A particle in a convex triangle

The vertices are A(0, 0), B(6, 1) and C(0, 4). Bound the lowest eigenvalue λ of the continuum −∇² with hard walls.

Bounds are rounded outwards (lower ones down, upper ones up), and mean energies are rounded up. Gaps come from the printed bounds.

Each side has a linear function d that vanishes on it, and a point's distance from it is d/|∇d|.

side | function | length | value at (3/2, 3/2) | length/distance
AB | d₁ = 6y − x | √37 | 15/2 | 74/15
BC | d₂ = 8 − x − 2y | 3√5 | 7/2 | 30/7
CA | d₃ = x | 4 | 3/2 | 8/3

The area is S = 12, the perimeter P = 16.791, and the last column adds up to Q = 11.886. As d₁ + 3d₂ + 4d₃ = 24, the inradius is R ≤ 24/(√37 + 3√5 + 4) ≤ 1.430. With j = 2.4048255… the first zero of J₀, the classical inequalities for convex regions give:

name | inequality | bound
Hersch | λ ≥ (π/2R)² | 1.206
Makai | λ ≥ (πP/4S)² | 1.207
Faber–Krahn | λ ≥ πj²/S | 1.514
Pólya–Szegő | λ ≤ j²Q/2S | 2.865
Pólya | λ ≤ (πP/2S)² | 4.831

Next, |∇ψ|² = (1/2)(∂xψ − ∂yψ)² + (1/2)(∂xψ + ∂yψ)². The longest chords in these directions are (24/7)×(1, −1) (between C and (24/7, 4/7)) and (8/3)×(1, 1) (between A and (8/3, 8/3)). On a chord t×v, the squared derivative along v costs at least π²/t², so λ ≥ π²(49/1152 + 9/128) ≥ 1.113.

Barta's bound is the infimum of −∇²φ/φ for a positive φ. With φ = d₁ d₂ d₃ that ratio is

22/(d₁d₂) + 2/(d₁d₃) + 2/(d₂d₃).

Exact Bernstein coefficients on 13 triangles show it to be at least 1.37. At (1.3, 1.6), where d = (8.3, 3.5, 1.3), it is 1.382. This bound is below Faber–Krahn's.

Crouzeix–Raviart elements prove λ₂ ≥ 4.03, so Temple's bound is mean − variance/(4.03 − mean). The trial states are d₁d₂d₃ times a polynomial. The mean energy and variance below belong to the polynomial that is best for Temple, and Rayleigh's upper bound has its own.

degree | terms | mean | variance | Temple | Rayleigh | gap/Rayleigh | time
0 | 1 | 2.382 | 3.5675 | 0.217 | 2.382 | 91% | 6 ms
1 | 3 | 2.171 | 1.418 | 1.408 | 2.171 | 35% | 6 ms
2 | 6 | 2.145 | 0.280 | 1.996 | 2.094 | 4.7% | 8 ms
4 | 15 | 2.07858 | 0.024 | 2.0662 | 2.0701 | 0.19% | 10 ms
6 | 28 | 2.069733 | 0.00047 | 2.06949 | 2.06963 | 0.0068% | 20 ms
8 | 45 | 2.069619 | 5.3×10⁻⁵ | 2.069591 | 2.069618 | 0.0013% | 30 ms

Lehmann–Goerisch with 361 quintic finite-element functions gives 2.069617 ≤ λ ≤ 2.069618.